Stretching zero-point energy of ClPS

Consider the 2 bonds of ClPS, leaving out all other motion: 1 is P–Cl (2.099 Å, a = 1.58 Å⁻¹); 2 is P–S (1.904 Å, a = 1.66 Å⁻¹). With Δrᵢ a bond's extension and aᵢ its Morse parameter, let xᵢ = aᵢΔrᵢ ∈ ℝ, pᵢ = −i∂/∂xᵢ and yᵢ = 1 − exp(−xᵢ). Wilson's kinetic matrix and B3LYP/def2-TZVPP force constants, rounded and without couplings under 0.4%, give symmetric matrices g and f. In cm⁻¹, H = p·gp + y·fy, with

p·gp = 2.56p₁² + 2.95p₂² − 0.99p₁p₂,
y·fy = 19400y₁² + 45400y₂² + 7800y₁y₂.

Bound its lowest eigenvalue E. All claims are about this model, not about experiment.

Bounds, including any figure marked "at least" or "at most", are rounded outwards (lower ones down, upper ones up); within lower bounds, ε and d·η/2 are rounded up, and the bonds' energies down, while the full N is shrunk slightly. The percentages below come from the printed numbers.

Uncoupled, each bond would be a Morse oscillator with energy √(gᵢᵢfᵢᵢ) − gᵢᵢ/4, in all 222.214 + 365.227 = 587.441. Since |2gᵢⱼpᵢpⱼ| ≤ ε(gᵢᵢpᵢ² + gⱼⱼpⱼ²) for ε = |gᵢⱼ|/√(gᵢᵢgⱼⱼ), and likewise for f, paying for the cross terms leaves the shares (0.819, 0.819) of the gᵢᵢ and (0.868, 0.868) of the fᵢᵢ. So E ≥ 187.37 + 307.95 = 495.32, and with one quantum in bond 1 the next level is at least 866.92.

Completing a square with any vector field F(x) gives p·gp ≥ div F − F·g⁻¹F. Take F = N(y − η) for a matrix N with diagonal d, so that div F = Σdᵢ(1 − yᵢ), and put η = f⁻¹d/2. What remains is a quadratic form, and

E ≥ tr N − d·η/2 whenever f − Nᵀg⁻¹N ⪰ 0.

For N = diag(213.1, 354.4) that matrix has the pivots 1070, 9.08, and E ≥ 567.5 − 1.13. The choice N = √(gf) makes the matrix vanish. Its trace is half the sum of the harmonic frequencies 438.3, 725.9, which before their rounding is at least 582.054. It has d = (218.64, 363.41) and η = (0.00492, 0.00358), whose unrounded values give d·η/2 ≤ 1.188. A rounded version that passes the test exactly is N = [218.63, −21.46; 3.27, 363.4], which gives 580.842.

From above, take the product of exp(−bᵢ(1 − mᵢ)xᵢ + bᵢyᵢ), with b = (87.05, 124.1) and means ⟨y⟩ = m = (0.00502, 0.0036). Its energy is 293.25 (kinetic) + 293.13 (variances) + 1.22 (m·fm). Ritz's method multiplies it by polynomials in y. Each distance below is to the best opposite bound, 580.87805 or 580.87854, relative to the anharmonic correction 1.188.

method | bound | distance | time
N diagonal | ≥ 566.37 | 1220% | 20 ms
N full (4 entries) | ≥ 580.866 | 1.1% | 1 ms
degree 0 (1 function) | ≤ 587.7 | 574% | 10 ms
degree 2 (6 functions) | ≤ 580.978 | 8.4% | 10 ms
degree 4 (15 functions) | ≤ 580.8805 | 0.21% | 10 ms
degree 6 (28 functions) | ≤ 580.87854 | 0.041% | 10 ms

Temple's inequality, with the variance 0.1371 at degree 6 and the next level's bound 866.92, gives E ≥ 580.87805. That beats the full N. So 580.87805 ≤ E ≤ 580.87854 for ClPS, and the uncoupled value is too high by at least 6.5.

Relative to the diagonal, bonds 1 and 2 are coupled by −0.180 in g and 0.131 in f, and their y's have correlation −0.151 in the Ritz state. Ignoring it costs at most 15 from below (N diagonal) and at most 6.9 from above (a product).

Gaps and ratios use the printed bounds unless stated. Intermediate decimals and uncertified values are each rounded from full precision. The final lower bound is from Temple's inequality. The rounded N that is printed proves less.